CO¹³⁺ at a bond length of 0.6: bounding the electron's mean position along the axis from both sides by a moment bootstrap

An electron moves around two fixed nuclei on the z axis: A, of charge 8, at z = −0.3, and B, of charge 6, at z = 0.3. Its distances are a from A and b from B. E is the ground-state energy. In atomic units, without the constant Coulomb energy between A and B,
  H = −∇²/2 + V, with V = −8/a − 6/b.
Take it as known from a trial state that E ≤ −42.2809. The trial state's other means are not bounds, however. The task is to bound the electron's mean position along the axis in the exact state, without a basis set.

The configurations are |a − b| ≤ 0.6 ≤ a + b. Let c = (a² + b² − 0.36)/(2ab), the cosine of the angle between the directions to A and B. The lowest state is unique and has no nodes, so it is a function of a and b. With Δ = ∇²,
  |∇a|² = 1, |∇b|² = 1, ∇a·∇b = c, Δa = 2/a, Δb = 2/b.
The quantity to bound is the mean of O = 5a²/6 − 5b²/6. In the trial state, which comes from a large variational calculation, this mean is about −0.269 (computed).

Let ψ be the lowest state, ⟨X⟩ the mean of X with weight |ψ|², and g = ∇ ln ψ. For any function f, ⟨f(H − E)⟩ = 0, which after integrating by parts reads
  ⟨f|g|²/2 + f(V − E) − Δf/4⟩ = 0.
For any vector field Y, integrating by parts gives
  ⟨Y·g + div Y/2⟩ = 0,
where div(h∇v) = ∇h·∇v + hΔv. Here Y and ∇f must stay bounded near the charges, have no jumps, and grow at most like a power, so that no boundary term is left. The bootstrap keeps a few of these identities, forgets that they come from a wave function, and allows any probability distribution of the configuration and of g that satisfies them. The bound is the most extreme mean of any allowed distribution. An identity that this distribution already satisfies can't improve it alone. One that it violates may not either, if other distributions tie with it. To prove a bound, add the identities with multipliers, so that f and Y become sums. Completing the square in g gives
  ⟨f(V − E) − Δf/4 + div Y/2 − |Y|²/(2f)⟩ ≤ 0, provided that f ≥ 0.
As f ≥ 0, this stays true with E raised to −42.2809. Call the function in these brackets U. Then if O + U ≥ C everywhere, ⟨O⟩ ≥ C, and if O − U ≤ C everywhere, ⟨O⟩ ≤ C. “Proved” means that this was verified rigorously for all configurations by Bernstein subdivision. Proved bounds are rounded outwards. Limits are for ε → 0⁺, and a vanishing probability can still add to a mean that is large there. The distributions are rounded, so they meet even the kept identities only to within about 3% of their terms.

Each round scans a list of 26 simple identities (27 for the upper bound) for single additions, taking each f with its matching Y. It also looks for groups, by adding all the identities up to some degree and, if they gain, dropping the least useful in turn. It sets aside additions that gain too little, are numerically doubtful, or would bring more than 6 new identities or 14 in all. Of the rest it keeps the one with the largest estimate of ln(old gap/new gap)/(n + 1), even if another has a better bound. Here n is the number of identities added, and the gap is to the trial state's mean of O. Any other additions shown are picked afterwards, and only if their bounds are worse and don't nearly tie. The tests on the distributions also come afterwards, and play no part in the choice.

First the lower bound. Start with (1), (2) and (3):
  (1) f = 1: ⟨|g|²⟩/2 − 8⟨1/a⟩ − 6⟨1/b⟩ − E = 0.
  (2) Y = ∇a: ⟨∇a·g⟩ + ⟨1/a⟩ = 0.
  (3) Y = ∇b: ⟨∇b·g⟩ + ⟨1/b⟩ = 0.
No bound is found with these alone, so the search first adds (4), (5) and (6):
  (4) f = b: ⟨b|g|²⟩/2 − ⟨1/b⟩/2 − 6 − 8⟨b/a⟩ − E⟨b⟩ = 0.
  (5) Y = b∇a: ⟨b∇a·g⟩ + ⟨b/a⟩ + ⟨c⟩/2 = 0.
  (6) Y = b∇b: ⟨b∇b·g⟩ + 3/2 = 0.
With f = 0.0007 + 0.086b and Y = 0.7b∇a + (0.061 − 0.03b)∇b, ⟨O⟩ ≥ −0.307 is proved.
The allowed distribution with the smallest ⟨O⟩ is about this one (computed), which no wave function has:
  probability 0.903 at a = 0.113, b = 0.6 (on the side of A), with g = −8.03∇a − 0.82∇b
  probability 0.068 at a = 0.46, b = 1.06 (on the axis, on the side of A), with g = −8.08∇a − 0.32∇b
  probability 0.017 at a = 0.63, b = 0.03 (on the axis, on the side of B), with g = −6.4∇a − 18.3∇b
  probability 0.012 at a = 0.575, b = 0.025 (between A and B, on the side of B), with g = −6.1∇a − 21.1∇b

Round 1. Some of the candidate identities, tested on this distribution with E = −42.2809:
  (7) Y = a∇b: ⟨a∇b·g⟩ + ⟨a/b⟩ + ⟨c⟩/2 = 0.
    Here the left side is −0.792 + 0.833 + 0.079 ≈ 0.120.
  (8) f = a³: ⟨a³|g|²⟩/2 − 3⟨a⟩ − 6⟨a³/b⟩ − 8⟨a²⟩ − E⟨a³⟩ = 0.
    Here the left side is 1.83 − 0.45 − 1.45 − 0.29 + 0.61 ≈ 0.25.
  (9) Y = a³∇a: ⟨a³∇a·g⟩ + 5⟨a²⟩/2 = 0.
    Here the left side is −0.137 + 0.092 ≈ −0.045.
  (10) Y = a³∇b: ⟨a³∇b·g⟩ + ⟨a³/b⟩ + 3⟨a²c⟩/2 = 0.
    Here the left side is −0.197 + 0.241 + 0.027 ≈ 0.071.
  (11) f = a: ⟨a|g|²⟩/2 − ⟨1/a⟩/2 − 8 − 6⟨a/b⟩ − E⟨a⟩ = 0.
    Here the left side is 8.53 − 4.09 − 8.00 − 5.00 + 6.38 ≈ −2.18.
  (12) Y = a∇a: ⟨a∇a·g⟩ + 3/2 = 0.
    Here the left side is −1.25 + 1.50 ≈ 0.25.
  (13) f = ab: ⟨ab|g|²⟩/2 − ⟨a/b⟩/2 − ⟨b/a⟩/2 − 6⟨a⟩ − 8⟨b⟩ − ⟨c⟩/2 − E⟨ab⟩ = 0.
    Here the left side is 3.32 − 0.42 − 2.48 − 0.91 − 4.92 − 0.08 + 4.01 ≈ −1.48.
  (14) Y = ab∇b: ⟨ab∇b·g⟩ + 3⟨a⟩/2 + ⟨bc⟩/2 = 0.
    Here the left side is −0.386 + 0.226 + 0.062 ≈ −0.098.
  (15) Y = ab∇a: ⟨ab∇a·g⟩ + 3⟨b⟩/2 + ⟨ac⟩/2 = 0.
    Here the left side is −0.780 + 0.922 + 0.022 ≈ 0.164.
Adding identities to those kept so far would give (computed):
  (7): ⟨O⟩ ≥ −0.304
  (8), (9) and (10): ⟨O⟩ ≥ −0.299
  (7), (11) and (12): ⟨O⟩ ≥ −0.301
  (12): ⟨O⟩ ≥ −0.304
  (13), (14) and (15): ⟨O⟩ ≥ −0.292
Keep (13), (14) and (15). Leaving one of them out would give, for example (computed):
  (13) and (14) alone: no gain (meaning under about 1% of what is left to gain)
  (13) and (15) alone: no gain
With f = 0.00065 + 0.068b + 0.0012ab and Y = (0.002 + 0.55b + 0.07ab)∇a + (0.046 − 0.02b − 0.08ab)∇b, ⟨O⟩ ≥ −0.293 is proved.
The allowed distribution with the smallest ⟨O⟩ is about this one (computed), which no wave function has:
  probability 0.903 at a = 0.167, b = 0.597 (on the side of A), with g = −8.15∇a − 0.63∇b
  probability 0.077 at a = 0.35, b = 0.95 (on the axis, on the side of A), with g = −8.34∇a − 0.0061∇b
  probability 0.014 at a = 0.609, b = 0.022 (on the side of B), with g = −6.96∇a − 20.6∇b
  probability 0.006 at a = 0.58, b = 0.02 (between A and B, on the side of B), with g = −6.82∇a − 22.1∇b
  probability 2.5ε at a = ε, b = 0.6 + ε (at A), with g = −8.01∇a − 0.82∇b

Round 2. Some of the candidate identities, tested on this distribution with E = −42.2809:
  (11) as above.
    Here the left side is 9.01 − 4.08 − 8.00 − 5.06 + 8.02 ≈ −0.11.
  (12) as above.
    Here the left side is −1.55 + 1.50 ≈ −0.05.
  (7) as above.
    Here the left side is −0.724 + 0.843 + 0.093 ≈ 0.212.
Adding identities to those kept so far would give (computed):
  (12): no gain
  (7), (11) and (12): ⟨O⟩ ≥ −0.2805
Keep (7), (11) and (12). Leaving one of them out would give, for example (computed):
  (11) and (12) alone: ⟨O⟩ ≥ −0.2875
  (7) and (11) alone: ⟨O⟩ ≥ −0.2890
With f = 0.05359 − 0.073a + 0.0589b + 0.069ab and Y = (0.3958 − 0.66a + 0.5b + 0.7ab)∇a + (0.04764 + 0.2a − 0.02b − 0.2ab)∇b, ⟨O⟩ ≥ −0.281 is proved.
The allowed distribution with the smallest ⟨O⟩ is about this one (computed), which no wave function has:
  probability 0.662 at a = 0.171, b = 0.582 (on the side of A), with g = −7.82∇a − 0.61∇b
  probability 0.14 at a = 0.304, b = 0.893 (on the side of A), with g = −8.1∇a − 0.35∇b
  probability 0.093 at a = 0.165, b = 0.435 (between A and B, on the side of A), with g = −7.69∇a − 0.8∇b
  probability 0.078 at a = 0.027, b = 0.627 (on the axis, on the side of A), with g = −7.84∇a − 0.41∇b
  probability 0.015 at a = 0.52, b = 0.08 (between A and B, on the side of B), with g = −5.24∇a − 6.11∇b
  probability 0.012 at a = 0.8, b = 0.2 (on the axis, on the side of B), with g = −4.43∇a − 9.53∇b

Round 3. Some of the candidate identities, tested on this distribution with E = −42.2809:
  (16) f = b²: ⟨b²|g|²⟩/2 − 3/2 − 8⟨b²/a⟩ − 6⟨b⟩ − E⟨b²⟩ = 0.
    Here the left side is 12.4 − 1.5 − 23.4 − 3.6 + 16.3 ≈ 0.2.
  (17) Y = b²∇a: ⟨b²∇a·g⟩ + ⟨b²/a⟩ + ⟨bc⟩ = 0.
    Here the left side is −3.08 + 2.92 + 0.15 ≈ −0.01.
  (18) Y = b²∇b: ⟨b²∇b·g⟩ + 2⟨b⟩ = 0.
    Here the left side is −1.27 + 1.21 ≈ −0.06.
  (19) f = a²: ⟨a²|g|²⟩/2 − 3/2 − 6⟨a²/b⟩ − 8⟨a⟩ − E⟨a²⟩ = 0.
    Here the left side is 1.87 − 1.50 − 0.86 − 1.52 + 1.97 ≈ −0.04.
  (20) Y = a²∇b: ⟨a²∇b·g⟩ + ⟨a²/b⟩ + ⟨ac⟩ = 0.
    Here the left side is −0.218 + 0.143 + 0.035 ≈ −0.040.
Adding identities to those kept so far would give (computed):
  (16), (17) and (18): ⟨O⟩ ≥ −0.2791
  (18): ⟨O⟩ ≥ −0.2803
  (19) and (20): ⟨O⟩ ≥ −0.2761
Keep (19) and (20). Leaving one of them out would give, for example (computed):
  (19) alone: no gain
  (20) alone: ⟨O⟩ ≥ −0.2797
With f = 0.03872 − 0.053a + 0.06326b − 0.012a² + 0.042ab and Y = (0.2999 − 0.53a + 0.5b + 0.5ab)∇a + (0.04095 + 0.2a − 0.0143b − 0.15a² − 0.184ab)∇b, ⟨O⟩ ≥ −0.2765 is proved.

Now the upper bound. Start with (1), (2) and (3).
No bound is found with these alone, so the search first adds (7) and (11).
With f = 0.0007 + 0.054a and Y = 0.053∇a + (0.34a − 0.003)∇b, ⟨O⟩ ≤ 0.05 is proved.
The allowed distribution with the largest ⟨O⟩ is about this one (computed), which no wave function has:
  probability 0.464 at a = 0.055, b = 0.597 (on the side of A), with g = −14.4∇a − 4.3∇b
  probability 0.44 at a = 0.745, b = 0.145 (on the axis, on the side of B), with g = −1.3∇a − 6.12∇b
  probability 0.096 at a = 0.045, b = 0.555 (between A and B, on the side of A), with g = −16.9∇a − 3.9∇b

Round 1. Some of the candidate identities, tested on this distribution with E = −42.2809:
  (5) as above.
    Here the left side is −5.14 + 6.31 + 0.17 ≈ 1.34.
  (16) as above.
    Here the left side is 21.3 − 1.5 − 29.4 − 2.4 + 8.6 ≈ −3.4.
  (17) as above.
    Here the left side is −2.83 + 3.68 + 0.008 ≈ 0.86.
  (18) as above.
    Here the left side is −0.375 + 0.788 ≈ 0.413.
  (6) as above.
    Here the left side is −0.94 + 1.50 ≈ 0.56.
  (8) as above.
    Here the left side is 5.02 − 1.07 − 7.53 − 1.97 + 7.70 ≈ 2.15.
  (9) as above.
    Here the left side is −1.35 + 0.61 ≈ −0.74.
  (12) as above.
    Here the left side is −2.85 + 1.50 ≈ −1.35.
  (10) as above.
    Here the left side is −1.35 + 1.25 + 0.37 ≈ 0.27.
Adding identities to those kept so far would give (computed):
  (5): ⟨O⟩ ≤ 0.01
  (16), (17) and (18): ⟨O⟩ ≤ 0.00
  (6): ⟨O⟩ ≤ 0.04
  (12): ⟨O⟩ ≤ −0.03
  (8), (9) and (10): ⟨O⟩ ≤ −0.19
Keep (8), (9) and (10). Leaving one of them out would give, for example (computed):
  (8) and (9) alone: ⟨O⟩ ≤ −0.03
With f = 0.0339 + 0.011a + 0.215a³ and Y = (0.277 + 0.06a³)∇a + (0.013 + 0.2a + 1.8a³)∇b, ⟨O⟩ ≤ −0.193 is proved.
The allowed distribution with the largest ⟨O⟩ is about this one (computed), which no wave function has:
  probability 0.857 at a = 0.174, b = 0.575 (on the side of A), with g = −7.51∇a − 1.6∇b
  probability 0.12 at a = 0.616, b = 0.336 (on the side of B), with g = −3.2∇a − 6.12∇b
  probability 0.023 at a = 0.011, b = 0.604 (on the side of A), with g = −8.14∇a − 0.45∇b
  probability 0.44ε at a = 0.6 + ε, b = ε (at B), with g = −3.34∇a − 6∇b

Round 2. Some of the candidate identities, tested on this distribution with E = −42.2809:
  (21) f = b³: ⟨b³|g|²⟩/2 − 3⟨b⟩ − 8⟨b³/a⟩ − 6⟨b²⟩ − E⟨b³⟩ = 0.
    Here the left side is 5.1 − 1.6 − 11.2 − 1.8 + 7.3 ≈ −2.2.
  (22) Y = b³∇a: ⟨b³∇a·g⟩ + ⟨b³/a⟩ + 3⟨b²c⟩/2 = 0.
    Here the left side is −1.29 + 1.40 + 0.01 ≈ 0.12.
  (23) Y = b³∇b: ⟨b³∇b·g⟩ + 5⟨b²⟩/2 = 0.
    Here the left side is −0.316 + 0.763 ≈ 0.447.
  (13) as above.
    Here the left side is 3.29 − 0.37 − 2.08 − 1.34 − 4.38 − 0.03 + 4.68 ≈ −0.23.
  (15) as above.
    Here the left side is −0.774 + 0.820 + 0.012 ≈ 0.058.
  (14) as above.
    Here the left side is −0.318 + 0.335 + 0.010 ≈ 0.027.
  (6) as above.
    Here the left side is −1.14 + 1.50 ≈ 0.36.
  (4) as above.
    Here the left side is 16.2 − 1.2 − 6.0 − 33.3 + 23.1 ≈ −1.2.
  (5) as above.
    Here the left side is −4.03 + 4.16 + 0.03 ≈ 0.16.
Adding identities to those kept so far would give (computed):
  (21), (22) and (23): ⟨O⟩ ≤ −0.217
  (13), (14) and (15): ⟨O⟩ ≤ −0.205
  (6): ⟨O⟩ ≤ −0.202
  (4), (5) and (6): ⟨O⟩ ≤ −0.209
  (5): ⟨O⟩ ≤ −0.205
Keep (21), (22) and (23). Leaving one of them out would give, for example (computed):
  (21) and (23) alone: ⟨O⟩ ≤ −0.209
  (21) and (22) alone: ⟨O⟩ ≤ −0.213
With f = 0.02827 + 0.011a + 0.202a³ − 0.0216b³ and Y = (0.225 + 0.1a³ − 0.14b³)∇a + (0.009 + 0.16a + 1.7a³ − 0.02b³)∇b, ⟨O⟩ ≤ −0.215 is proved.
One more round was tried, but did not end in a better proved bound.

Together, −0.2765 ≤ ⟨O⟩ ≤ −0.215.